An SU(N) antiferromagnet on a graph of six sites and nine bonds

Each site has one of N colours A, B, …, and Pᵢⱼ swaps two sites. Enclose the lowest eigenvalue E₀ of
  (a) H = P₁₂ + P₁₃ + P₂₃ + P₂₄ + P₃₄ + 3P₃₅ + 3P₃₆ + 3P₄₆ + P₅₆, with N = 3
  (b) H = P₁₂ + 2P₁₃ + 4P₂₃ + 2P₂₄ + P₃₄ + 2P₃₅ + 4P₃₆ + 2P₄₆ + P₅₆, with N = 3
  (c) H = P₁₂ + P₁₃ + P₂₃ + P₂₄ + P₃₄ + P₃₅ + P₃₆ + P₄₆ + P₅₆, with N = 3
  (d) H = 4P₁₂ + 4P₁₃ + 4P₂₃ + P₂₄ + P₃₄ + 4P₃₅ + 4P₃₆ + P₄₆ + 4P₅₆, with N = 3

Bounds are rounded outwards (lower ones down, upper ones up). Percentages come from the rounded numbers as printed.

(a) Each swap is ±1, so E₀ ≥ −15. A group of sites is classified by Young diagrams of at most N rows, written by their row lengths. The sum of the swaps of a new site with the group equals the content of the new box, its column minus its row (Jucys and Murphy). Too few colours forbid the lowest contents. The swaps of two new sites with a group add up to their two contents minus their own swap, which must be 1 if their boxes share a row and −1 if they share a column. Split H into the left sides of
  P₂₃ + P₂₄ + P₃₆ + P₄₆ ≥ −2: adding 2 and 6 to {3, 4} gives at least 1 − 2 − 1 from (1, 1), −1 + 0 − 1 from (2)
  (1/2)(P₃₄ + P₃₅ + P₄₆ + P₅₆) ≥ −1: adding 3 and 6 to {4, 5} gives at least 1 − 2 − 1 from (1, 1), −1 + 0 − 1 from (2)
  P₁₃ + P₃₅ + P₃₆ ≥ −2: site 3's box has content at least 1 − N = −2
  (1/2)(P₃₄ + P₃₅ + P₃₆) ≥ −1: site 3's box has content at least −2
  (1/2)(P₃₆ + P₄₆ + P₅₆) ≥ −1: site 6's box has content at least −2
  P₁₂ + P₃₅ + P₄₆ ≥ −3
The shared terms add up: 1 + 1/2 + 1 + 1/2 = 3 for P₃₅; 1 + 1 + 1/2 + 1/2 = 3 for P₄₆, P₃₆; 1/2 + 1/2 = 1 for P₃₄, P₅₆. So E₀ ≥ −10.

For an upper bound, take the antisymmetric states of colours ABC on sites 1, 2 and 4; ABC on sites 3, 5 and 6. A swap is −1 within a group, and between groups its mean is the chance that the two colours agree. So ⟨H⟩ = −1 + 1/3 + 1/3 − 1 + 1/3 + 3·(−1) + 3·(−1) + 3·(1/3) − 1 = −7.

Hence −10 ≤ E₀ ≤ −7, a gap of 25% of the trial energy's depth below the spectrum's mean (at 5). Numerically (uncertified) E₀ ≈ −8.5389, so the upper bound has 51% of the slack.

(b) Each swap is ±1, so E₀ ≥ −19. Split H into the left sides of
  P₂₃ + P₂₄ + P₃₆ + P₄₆ ≥ −2: adding 2 and 6 to {3, 4} gives at least 1 − 2 − 1 from (1, 1), −1 + 0 − 1 from (2)
  P₁₂ + P₂₃ + P₂₄ ≥ −2: site 2's box has content at least −2
  P₁₃ + P₂₃ + P₃₅ + P₃₆ ≥ −2: site 3's box has content at least −2
  P₁₃ + P₂₃ + P₃₄ + P₃₅ + P₃₆ ≥ −2: site 3's box has content at least −2
  P₃₆ + P₄₆ + P₅₆ ≥ −2: site 6's box has content at least −2
Here 1 + 1 + 1 + 1 = 4 for P₂₃, P₃₆; 1 + 1 = 2 for P₂₄, P₄₆, P₁₃, P₃₅. So E₀ ≥ −10.

For an upper bound, take the antisymmetric states of colours ABC on sites 1, 2 and 3; ABC on sites 4, 5 and 6. So ⟨H⟩ = −1 + 2·(−1) + 4·(−1) + 2·(1/3) + 1/3 + 2·(1/3) + 4·(1/3) + 2·(−1) − 1 = −7.

Hence −10 ≤ E₀ ≤ −7, a gap of 23% of the trial energy's depth below the spectrum's mean (at 19/3). Numerically E₀ ≈ −9.0000, so the upper bound has 67% of the slack.

(c) Each swap is ±1, so E₀ ≥ −9. Split H into the left sides of
  (1/2)(P₁₂ + P₁₃ + P₂₄ + P₃₄) ≥ −1: adding 1 and 4 to {2, 3} gives at least 1 − 2 − 1 from (1, 1), −1 + 0 − 1 from (2)
  (1/2)(P₁₂ + P₂₃ + P₂₄) ≥ −1: site 2's box has content at least −2
  (1/2)(P₃₄ + P₃₅ + P₄₆ + P₅₆) ≥ −1: adding 3 and 6 to {4, 5} gives at least 1 − 2 − 1 from (1, 1), −1 + 0 − 1 from (2)
  (1/2)(P₁₃ + P₂₃ + P₃₅ + P₃₆) ≥ −1: site 3's box has content at least −2
  (1/2)(P₃₆ + P₄₆ + P₅₆) ≥ −1: site 6's box has content at least −2
Here 1/2 + 1/2 = 1 for P₁₂, P₁₃, P₂₄, P₃₄, P₂₃, P₃₅, P₄₆, P₅₆, P₃₆. So E₀ ≥ −5.

For an upper bound, take the antisymmetric states of colours ABC on sites 1, 2 and 4; ABC on sites 3, 5 and 6. So ⟨H⟩ = −1 + 1/3 + 1/3 − 1 + 1/3 − 1 − 1 + 1/3 − 1 = −11/3 ≤ −3.6666.

Hence −5 ≤ E₀ ≤ −3.6666, a gap of 20% of the trial energy's depth below the spectrum's mean (at 3). Numerically E₀ ≈ −4.1774, so the lower bound has 62% of the slack.

(d) Each swap is ±1, so E₀ ≥ −27. Split H into the left sides of
  (1/2)(P₁₂ + P₁₃ + P₂₄ + P₃₄) ≥ −1: adding 1 and 4 to {2, 3} gives at least 1 − 2 − 1 from (1, 1), −1 + 0 − 1 from (2)
  (1/2)(P₁₂ + P₂₃ + P₂₄) ≥ −1: site 2's box has content at least −2
  (1/2)(P₃₄ + P₃₅ + P₄₆ + P₅₆) ≥ −1: adding 3 and 6 to {4, 5} gives at least 1 − 2 − 1 from (1, 1), −1 + 0 − 1 from (2)
  (7/2)(P₁₃ + P₂₃ + P₃₅ + P₃₆) ≥ −7: site 3's box has content at least −2
  (1/2)(P₃₆ + P₄₆ + P₅₆) ≥ −1: site 6's box has content at least −2
  3P₁₂ + 3P₅₆ ≥ −6
Here 3 + 1/2 + 1/2 = 4 for P₁₂, P₅₆; 1/2 + 7/2 = 4 for P₁₃, P₂₃, P₃₅; 1/2 + 1/2 = 1 for P₂₄, P₃₄, P₄₆; 7/2 + 1/2 = 4 for P₃₆. So E₀ ≥ −17.

For an upper bound, take the antisymmetric states of colours ABC on sites 1, 2 and 3; ABC on sites 4, 5 and 6. So ⟨H⟩ = 4·(−1) + 4·(−1) + 4·(−1) + 1/3 + 1/3 + 4·(1/3) + 4·(1/3) − 1 + 4·(−1) = −41/3 ≤ −13.6666.

Hence −17 ≤ E₀ ≤ −13.6666, a gap of 15% of the trial energy's depth below the spectrum's mean (at 9). Numerically E₀ ≈ −16.0335, so the upper bound has 71% of the slack.